Frustrating spins 1 on a 9-site fragment of the face-centred cubic lattice

All 9 sites have spin s = 1. H = Σ J Sᵢ·Sⱼ over 13 bonds:
J = 1 on 1–2, 1–4, 2–5, 3–4, 3–6, 4–5, 6–7, 6–8, 7–9, 8–9
J = x on 1–5, 4–6, 7–8
As x rises from 0, bound the first point x* at which the ground state's total spin changes.

Bounds are rounded outwards (lower ones down, upper ones up), and the intercepts and slopes of the states' lines are rounded up. Percentages come from the printed bounds.

Write H = A + xB. For x ≤ 0, Lieb–Mattis applies to the sublattices {1,3,5,7,8} and {2,4,6,9}, of spins 5×1 = 5 and 4×1 = 4, so S = 1. Let E be the lowest energy with S = 1, and F that of the other 9 sectors. Certified diagonalization (0.6 s) gives, at x = 0:
S | multiplets | energy ≥ | slope ⟨B⟩ ≤
0 | 232 | −12.911 | 2.394
1 | 603 | −13.615 | 2.630
2 | 750 | −12.393 | 2.721
3 | 672 | −10.808 | 2.602
4 | 468 | −8.597 | 2.750
The 5 sectors left out have energy ≥ −6.001.

Split B into solvable pieces:
  S₁·S₅ ≥ −1×(1 + 1) = −2; likewise S₇·S₈
  S₄·S₆ ≥ −1×(1 + 1) = −2
So B ≥ −2×2 − 2 = −6. By Weyl, F ≥ −12.911 − 6x while E's state at x = 0 gives E ≤ −13.614 + 2.63x, so x* ≥ 0.703/8.63 ≥ 0.0814.

E and F are concave, so they lie above their chords and below their states' lines ⟨A⟩ + x⟨B⟩. The spin holds while one of E's lines is under F's chords, and has changed once one of F's lines is under E's chords. A coarse scan first finds the spin changed at x = 1.5, so start there.
x = 1.5: E ≥ −11.406 with line −6.333 − 3.381x, and F ≥ −11.759 (S = 0) with line −7.259 − 2.999x.
  −13.614 + 2.63x minus F's chord is −0.703 at 0 and 2.09 at 1.5, so x* ≥ 1.5×0.703/2.793 ≥ 0.37.
  −7.259 − 2.999x minus E's chord is 6.356 at 0 and −0.3515 at 1.5, so x* ≤ 1.5×6.356/6.7075 ≤ 1.43.
x = 1: E ≥ −11.302 with line −13.146 + 1.846x, and F ≥ −10.848 (S = 0) with line −12.505 + 1.659x.
  [0, 1] is safe: at worst, where two of E's lines meet at 0.468/0.784, −12.044 < −11.680.
  −13.146 + 1.846x minus F's chord is −0.452 at 1 and 1.382 at 1.5, so x* ≥ 1 + 0.5×0.452/1.834 ≥ 1.12.
  −7.259 − 2.999x minus E's chord is 1.044 at 1 and −0.3515 at 1.5, so x* ≤ 1 + 0.5×1.044/1.3955 ≤ 1.38.
x = 1.2: E ≥ −10.957 with line −12.878 + 1.602x, and F ≥ −10.884 (S = 0) with line −7.498 − 2.82x.
  [1, 1.2] is safe: at worst, at 1.2, −10.955 < −10.884.
  −12.878 + 1.602x minus F's chord is −0.0716 at 1.2 and 1.284 at 1.5, so x* ≥ 1.2 + 0.3×0.0716/1.3556 ≥ 1.215.
  −7.498 − 2.82x minus E's chord is 0.075 at 1.2 and −0.322 at 1.5, so x* ≤ 1.2 + 0.3×0.075/0.397 ≤ 1.257.
x = 1.28: E ≥ −10.833 with line −12.76 + 1.507x, and F ≥ −11.112 (S = 0) with line −7.429 − 2.876x.
  −12.878 + 1.602x minus F's chord is −0.0716 at 1.2 and 0.28456 at 1.28, so x* ≥ 1.2 + 0.08×0.0716/0.35616 ≥ 1.2160.
  −7.498 − 2.82x minus E's chord is 0.075 at 1.2 and −0.2746 at 1.28, so x* ≤ 1.2 + 0.08×0.075/0.3496 ≤ 1.2172.

So 1.2160 ≤ x* ≤ 1.2172. The width is 0.099% of the lower end, and Weyl's bound reached 6.7% of that end. To first order in x, S = 0 would cross at (−12.911 + 13.615)/(2.63 − 2.394) ≈ 2.98. Classical spins start to cant near 0.500. Further diagonalization finds a ground state with S = 0 at x = 1.22, 1.5 and 2; S = 0, 1, 2 or 3 (tied to rounding) at x = 3, 5 and 10.